Ground-space overlaps and the gap of a 4-state chain with a matrix-product ground state

On an infinite chain with the states |0⟩, |1⟩, |2⟩, |3⟩, Ω has amplitudes ⋯A(s₁)A(s₂)⋯, where
A(0) = [[1,0], [1,1]]
A(1) = [[1,0], [2,1]]
A(2) = [[0,1], [1,1]]
A(3) = [[1,2], [0,1]]
In H = Σhᵢ, each h projects 2 adjacent sites on the kernel of their density matrix in Ω. Bound the bulk gap Δ.

All bounds are rounded outwards (lower ones down, upper ones up). Percentages come from the printed bounds.

The entries of A(s₁)A(s₂) give the 2-site states that occur in Ω:
(1,1): |00⟩ + |01⟩ + |03⟩ + |10⟩ + |11⟩ + |13⟩ + |20⟩ + 2|21⟩ + |22⟩ + 3|30⟩ + 5|31⟩ + 2|32⟩ + |33⟩
(1,2): |02⟩ + 2|03⟩ + |12⟩ + 2|13⟩ + |20⟩ + |21⟩ + |22⟩ + |23⟩ + 2|30⟩ + 2|31⟩ + 3|32⟩ + 4|33⟩
(2,1): 2|00⟩ + 3|01⟩ + |02⟩ + |03⟩ + 3|10⟩ + 4|11⟩ + |12⟩ + 2|13⟩ + 2|20⟩ + 3|21⟩ + |22⟩ + |23⟩ + |30⟩ + 2|31⟩ + |32⟩
(2,2): |00⟩ + |01⟩ + 2|02⟩ + 3|03⟩ + |10⟩ + |11⟩ + 3|12⟩ + 5|13⟩ + |20⟩ + |21⟩ + 2|22⟩ + 3|23⟩ + |30⟩ + |31⟩ + |32⟩ + |33⟩
They span 4 of 16 dimensions. Products of length 1 span all 2×2 matrices and 2 sites have exactly 4 zero-energy states. So on any longer stretch those differ only by their end indices, and Ω is the infinite chain's only one.

Lower bounds. Let εₘ be the least nonzero level of m consecutive terms with open ends. Terms more than 1 apart commute, so their products are ≥ 0, and ‖h‖ ≤ 1. Squaring the block and adding its translates, as Knabe did, then gives Δ ≥ (mεₘ − 1)/(m − 1), which no length below makes positive. A semidefinite program also finds a γ for which H² − γH splits into positive m-term pieces and positive distant products, so Δ ≥ γ.
m | largest matrix | εₘ ≥ | unknowns in the program | γ | seconds
2 | 64 | 0.1399 | 78 | 0.0591 | 0.05
3 | 256 | 0.1452 | 1830 | 0.14714 | 4
4 | 1024 | 0.1459 | – | not run | 1

The transfer map E(X) = ΣA(s)XA(s)ᵀ is [[3,2,2,5], [3,3,1,3], [3,1,3,3], [6,4,4,4]] on X₁₁,X₁₂,X₂₁,X₂₂. From (x + 2)x(x − 2)(x − 13) = 0 its top eigenvalue is λ = 13, with left eigenvector L = [[3,2], [2,3]] and right R = [[19,15], [15,26]]. The next in modulus is 2, so the correlation length is 0.534.

Inner products of n-site ground states are entries of Eⁿ:
E²: [[51,34,34,47], [39,28,24,39], [39,24,28,39], [66,44,44,70]]
E³: [[639,426,426,647], [507,342,334,507], [507,334,342,507], [882,588,588,874]]
E⁴: [[8355,5570,5570,8339], [6591,4402,4386,6591], [6591,4386,4402,6591], [11418,7612,7612,11434]]
They fix δ = ‖G_XY G_YZ − G_XYZ‖, where G projects on the zero-energy states of adjacent stretches X, Y, Z. Following Fannes, Nachtergaele and Werner, cover the chain by blocks XY of m terms, s = |X| = |Z| sites apart. Each is at least εₘ(1 − G), and those projectors add up to an operator with gap at least 1 − 2δ. Averaging over the s placements gives Δ ≥ (s/m)εₘ(1 − 2δ):
2+1+2 sites: δ ≤ 0.839, no bound
2+2+2 sites: δ ≤ 0.0327, Δ ≥ (2/3)·0.1452·0.9346 ≥ 0.0904
3+2+3 sites: δ ≤ 0.0325, Δ ≥ (3/4)·0.1459·0.935 ≥ 0.102
Nachtergaele's martingale method instead sorts an excitation by the leftmost site Z at which it leaves the ground space. If YZ has n sites and m terms, X is infinite and δ√n < 1, then Δ ≥ εₘ(1 − δ√n)²/m:
∞+2+1 sites: δ ≤ 0.0326, δ√3 ≤ 0.057, Δ ≥ 0.1399·0.943²/2 ≥ 0.0622
∞+3+1 sites: δ ≤ 0.0202, δ√4 ≤ 0.041, Δ ≥ 0.1452·0.959²/3 ≥ 0.0445
∞+4+1 sites: δ ≤ 0.000769, δ√5 ≤ 0.002, Δ ≥ 0.1459·0.998²/4 ≥ 0.0363

One site has density matrix [[418,558,420,532], [558,755,552,675], [420,552,467,608], [532,675,608,895]]/2535. A single mode Σₓe^(ikx)(Oₓ − ⟨O⟩)Ω is orthogonal to Ω, so Δ is at most its energy f/S, where f and S are the Fourier sums over all x of ⟨O₀†HOₓ⟩ and of the connected Cₓ = ⟨O₀†Oₓ⟩. Cₓ and S come from unrounded values. The 9 best distinct bounds from the |s⟩⟨t|, with k the best multiple of π/2 or π/3 for each O:
O | ⟨O⟩ | C₀, C₁, C₂ | f | k | S | Δ ≤
|0⟩⟨3| | 0.210 | 0.309, 0.0258, 0.00334 | 0.522 + 0.0114 cos k | 0 | 0.368 | 1.45
|1⟩⟨0| | 186/845 | 0.116, −0.0119, 0.00207 | 0.12254 − 0.0036408 cos k | π | 0.14496 | 0.871
|1⟩⟨1| | 151/507 | 0.209, −0.0350, 0.00573 | 0.2210 − 0.01157 cos k | π | 0.2926 | 0.795
|1⟩⟨2| | 184/845 | 0.137, 0.00135, 0.00111 | 0.13966 − 0.0024088 cos k | 0 | 0.14182 | 0.968
|1⟩⟨3| | 45/169 | 0.282, 0.0625, 0.00700 | 0.2774 + 0.02425 cos k | 0 | 0.4236 | 0.713
|3⟩⟨0| | 0.210 | 0.121, 0.0258, 0.00334 | 0.0669 + 0.0175 cos k | 0 | 0.180 | 0.469
|3⟩⟨1| | 45/169 | 0.227, 0.0625, 0.00700 | 0.126 + 0.0409 cos k | 0 | 0.368 | 0.454
|3⟩⟨2| | 0.240 | 0.127, −0.00621, 0.00285 | 0.07155 − 0.0003962 cos k | π | 0.1456 | 0.495
|3⟩⟨3| | 179/507 | 0.228, −0.0573, 0.00871 | 0.13235 − 0.019959 cos k | π | 0.36364 | 0.419
Optimizing a plane wave of one tensor that replaces the A's on 1, 2, 3, 4 sites (12, 48, 192, 768 parameters, 5 s) gives Δ ≤ 0.1514, 0.14773, 0.14767, 0.14767 at k = π.

So 0.14714 ≤ Δ ≤ 0.14767, a width of 0.36% of the upper bound. Overlapping blocks reach 69% of the upper bound, and the martingale method 42%.